Entropy of a five-state model with exclusions on the square lattice

Each site of the infinite square lattice is in one of the states a, b, c, d, e. Nearest neighbours may not form the pairs ae, be, cc, cd or dd, in either order. All allowed configurations have weight 1. Bound κ = lim Z^(1/N), where Z sums these weights on a rectangle of N sites with free boundaries. The entropy per site is ln κ.

Bounds are rounded outwards (lower ones down, upper ones up). Gaps and percentages come from the printed numbers.

Let λₙ and μₙ be the growth factors of Z per row on an open strip and on a cylinder, with rows of n sites. Building Z column by column instead uses a matrix S that is symmetric, because the weights are mirror symmetric. Rayleigh's principle for S, with half of a strip as trial vector, gives κ^(n−m) ≥ λₙ/λₘ for odd m < n, and tr Sⁿ gives κⁿ ≤ μₙ for even n (Calkin–Wilf).

Each growth factor is the top eigenvalue of a transfer matrix T. Rows equivalent under spatial symmetry, exchanging c with d or exchanging a with b form one class, as do those joined by a slash, which continue alike. Entry (i, j) sums the weights of all rows of class j that can follow one of class i. Rows that are forbidden, or that nothing can follow, are left out.

Strip of 1, on a, c, e: T = [2 2 0; 2 0 1; 0 2 1] has the characteristic factor x³ − 3x² − 4x + 8, so λ₁ ≈ 3.4893.
Strip of 2, on aa/ab, ac, ce, ee: T = [4 8 0 0; 4 4 2 0; 0 4 2 1; 0 0 4 1] has the characteristic factor x³ − 11x² − 2x + 104, so λ₂ ≈ 10.196. Closing it changes nothing, so μ₂ = λ₂.
Strip of 3, on aaa/aab/aba, aac/abc, aca/acb, ace, cac/cad, cec/ced, cee, ece, eee: T = [8 16 8 0 8 0 0 0 0; 8 8 8 4 0 0 0 0 0; 8 16 0 0 8 4 0 0 0; 0 8 0 0 8 4 2 0 0; 8 0 8 8 0 0 0 2 0; 0 0 8 8 0 0 0 2 1; 0 0 0 4 0 0 2 2 1; 0 0 0 0 8 4 4 0 1; 0 0 0 0 0 4 4 2 1] maps (56, 40, 46, 22, 33, 19, 4, 12, 4) to (1720, 1224, 1428, 668, 1016, 572, 124, 360, 120), so 360/12 ≤ λ₃ ≤ 1428/46. Numerically, λ₃ ≈ 30.726.
Cylinder of 3, on aaa/aab, aac/abc, cee, eee: T = [8 24 0 0; 8 16 0 0; 0 0 4 1; 0 0 6 1] has the characteristic factor x² − 24x − 64, so μ₃ = 12 + 4√13 ≈ 26.422.
Strip of 4, on aaaa/aaab/aaba/aabb/abab/abba, aaac/aabc/abac/abbc, aaca/aacb/abca/abcb, aace/abce, acac/acad/acbc/acbd, acec/aced, acee, caac/caad/cabc/cabd, cace/cade, cece/cede, ceec/ceed, ceee, ecee, eeee: T = [16 32 32 0 32 0 0 16 0 0 0 0 0 0; 16 16 32 8 16 0 0 0 8 0 0 0 0 0; 16 32 16 0 16 8 0 16 0 0 0 0 0 0; 0 16 0 0 16 8 4 16 0 0 0 0 0 0; 16 16 16 8 16 8 0 0 8 4 0 0 0 0; 0 0 16 8 16 8 0 0 8 4 0 2 0 0; 0 0 0 8 0 0 0 0 8 4 4 2 0 0; 16 0 32 16 0 0 0 0 0 0 0 0 0 0; 0 16 0 0 16 8 4 0 8 4 0 0 2 0; 0 0 0 0 16 8 4 0 8 4 0 2 2 1; 0 0 0 0 0 0 8 0 0 0 0 0 4 1; 0 0 0 0 0 8 4 0 0 4 0 2 4 1; 0 0 0 0 0 0 0 0 8 4 4 4 2 1; 0 0 0 0 0 0 0 0 0 8 4 4 4 1], so λ₄ ≈ 93.002.
Cylinder of 4, on aaaa/aaab/aabb/abab, aaac/aabc/abac, acac/acad/acbc/acbd, acec/aced, cece/cede, ceee, eeee: T = [16 64 32 0 0 0 0; 16 48 16 8 0 0 0; 16 32 16 16 4 0 0; 0 16 16 16 4 2 0; 0 0 16 16 4 4 1; 0 0 0 8 4 6 1; 0 0 0 0 8 8 1] maps (47, 36, 31, 16, 9, 2, 1) to (4048, 3104, 2692, 1368, 797, 177, 89), so 1368/16 ≤ μ₄ ≤ 89. Numerically, μ₄ ≈ 86.295.

Each eigenvalue lies between a Rayleigh quotient and the largest ratio (Tv)ᵢ/vᵢ of a positive vector (Collatz–Wielandt), and what follows uses those enclosures unrounded, or the exact values. The table takes the best m, and gives the least gap so far in ln κ over the entropy, Δ ≈ 1.11 per site. The time at n = 5 includes finding μ₅.
n | m | κ ≥ | κ ≤ | gap/Δ | time
2 | 1 | 2.9220 | 3.1931 | 8.0% | <0.01 s
3 | 1 | 2.9674 | – | 6.6% | <0.01 s
4 | 3 | 3.0268 | 3.0479 | 0.63% | 0.01 s
5 | 3 | 3.0280 | – | 0.59% | 0.06 s
6 | 5 | 3.0298 | 3.0335 | 0.11% | 0.6 s
7 | 5 | 3.0299 | – | 0.11% | 0.6 s
8 | 7 | 3.03005 | 3.03087 | 0.024% | 17 s

Parity matters here: μ₃^(1/3) = 2.978 is below κ.

Altogether 1.10857 ≤ ln κ ≤ 1.10885. Averaging each interaction independently, like Pauling, gives κ ≈ 5 × (17/25)² = 2.3120, whose logarithm lies 24% of Δ below the lower bound.